The order of the levels of a Coulomb potential with a Gaussian core

In the continuum in three dimensions, H = −½∇² + V(r) in atomic units, with V(r) = −1/r + 2e^(−0.25r²). A level's label starts with its number of radial nodes plus ℓ + 1. In what order do the lowest levels come, and how short a proof does each step have?

Bounds are rounded outwards (lower ones down, upper ones up), and each staircase's heights away from the curve that it bounds, sometimes with an extra margin. Gaps between levels come from the printed numbers.

At a fixed energy ε, w = √r times the radial function obeys w″ = Qw in the variable ln r, with Q = (ℓ + ½)² + 2r²(V − ε). By Sturm's theorem its zeros count the sector's levels below ε, and raising Q can only remove zeros. So a staircase above Q can prove that one level is below ε, and a staircase below Q that the next is above. The table lists consecutive levels from a validated integration, with the running number of states, not counting spin. It then gives the gap to the next level, between the middles of their intervals and relative to the lower one's binding energy, a separating ε, and the fewest steps found for the two staircases, with at most 60 each and round radii.

level | E between | states | gap | ε | steps
1s | −0.1189 and −0.1188 | 1 | 25% | −0.1 | 8 + 7
2p | −0.08885 and −0.08884 | 4 | 40% | −0.064 | 5 + 3
3d | −0.053523 and −0.053522 | 9 | 0.41% | – | none found
2s | −0.053303 and −0.053302 | 10 | 19% | −0.048 | 17 + 13
3p | −0.04325 and −0.04324 | 13 | 28% | −0.035 | 8 + 4
4f | −0.031217 and −0.031216 | 20 | 3.1% | – | none found
3s | −0.0302428 and −0.0302427 | 21 | 0.30% | – | none found
4d | −0.0301529 and −0.0301528 | 26 | 15% | −0.028 | 20 + 20
4p | −0.02571 and −0.02570 | 29 | – | – | –

Two of these pairs of staircases are written out below. On a step of height ±k², let a be k times its length in ln r. Then y = w′/w becomes k(y + k tanh a)/(k + y tanh a) for +k², and k(y − k tan a)/(k + y tan a) for −k². A finite first step starts w at y = k, and the last step adds a zero if it's entered with y < −k. A wall is an infinitely high step, which starts w at zero or ends the count. Each row gives the radius where a step ends, its height (proved in interval arithmetic), a, the new y and the zeros so far. The proof itself uses unrounded a and y.

For 3p < −0.035, Q = 2.25 − 2r + 0.07r² + 4r²e^(−0.25r²), and a staircase above Q must give at least two zeros:
r | height | a | y | zeros
3.3 | 4.7 | – | 2.168 | 0
4.3 | −0.7 | 0.2215 | 1.250 | 0
5.6 | −4.3 | 0.5478 | −0.01080 | 0
9.1 | −6.7 | 1.257 | −8.083 | 0
19.5 | −10.1 | 2.422 | −1.641 | 1
24.5 | −4.7 | 0.4949 | −4.753 | 1
34 | 15.2 | 1.278 | 32.68 | 2
∞ | wall | – | – | 2

For 4f > −0.035, Q = 12.25 − 2r + 0.07r² + 4r²e^(−0.25r²), and a staircase below Q must give no zeros:
r | height | a | y | zeros
6.6 | 2.1 | – | 1.449 | 0
9.6 | −0.5 | 0.2649 | 0.8080 | 0
24 | −2.04 | 1.309 | −1.453 | 0
∞ | 4.56 | – | k ≈ 2.135 | 0

For 4d < −0.028, Q = 6.25 − 2r + 0.056r² + 4r²e^(−0.25r²), and a staircase above Q must give at least two zeros:
r | height | a | y | zeros
3.2 | 8.7 | – | 2.950 | 0
3.9 | 3.6 | 0.3753 | 2.331 | 0
4.5 | 0.7 | 0.1197 | 1.825 | 0
5.2 | −1.1 | 0.1516 | 1.315 | 0
5.8 | −2.5 | 0.1727 | 0.9075 | 0
6.3 | −3.4 | 0.1525 | 0.5803 | 0
7 | −4.1 | 0.2133 | 0.1333 | 0
7.7 | −5 | 0.2131 | −0.3461 | 0
8.5 | −5.8 | 0.2381 | −0.9641 | 0
9.8 | −6.7 | 0.3684 | −2.293 | 0
15 | −7.9 | 1.196 | 8.777 | 1
21 | −11 | 1.116 | 0.3112 | 1
23.5 | −9.8 | 0.3521 | −0.8095 | 1
25.5 | −8.3 | 0.2353 | −1.609 | 1
28 | −5.8 | 0.2252 | −2.551 | 1
31 | −1.9 | 0.1403 | −3.717 | 1
34 | 3 | 0.1600 | −5.218 | 1
39 | 13.5 | 0.5041 | −10.35 | 1
54 | 61.6 | 2.554 | 8.572 | 2
∞ | wall | – | – | 2

For 4p > −0.028, Q = 2.25 − 2r + 0.056r² + 4r²e^(−0.25r²), and a staircase below Q must give at most two zeros:
r | height | a | y | zeros
2.7 | 1.9 | – | 1.378 | 0
3 | 0.5 | 0.07450 | 1.250 | 0
3.3 | −0.9 | 0.09042 | 1.040 | 0
3.6 | −2.2 | 0.1291 | 0.7765 | 0
4 | −3.7 | 0.2027 | 0.3520 | 0
4.4 | −4.9 | 0.2110 | −0.1180 | 0
4.9 | −6 | 0.2636 | −0.7895 | 0
5.7 | −7.3 | 0.4086 | −2.243 | 0
6.8 | −8.8 | 0.5235 | −7.018 | 0
11 | −13 | 1.734 | 1.160 | 1
13 | −14.3 | 0.6317 | −1.313 | 1
23.5 | −15.7 | 2.346 | 2.042 | 2
26 | −13.9 | 0.3769 | 0.4650 | 2
28.5 | −11.9 | 0.3167 | −0.6374 | 2
31 | −9.3 | 0.2564 | −1.520 | 2
34 | −6 | 0.2263 | −2.432 | 2
37 | −1.1 | 0.08868 | −3.180 | 2
42 | 4.9 | 0.2806 | −4.242 | 2
52 | 17 | 0.8806 | −4.864 | 2
∞ | 49.6 | – | k ≈ 7.043 | 2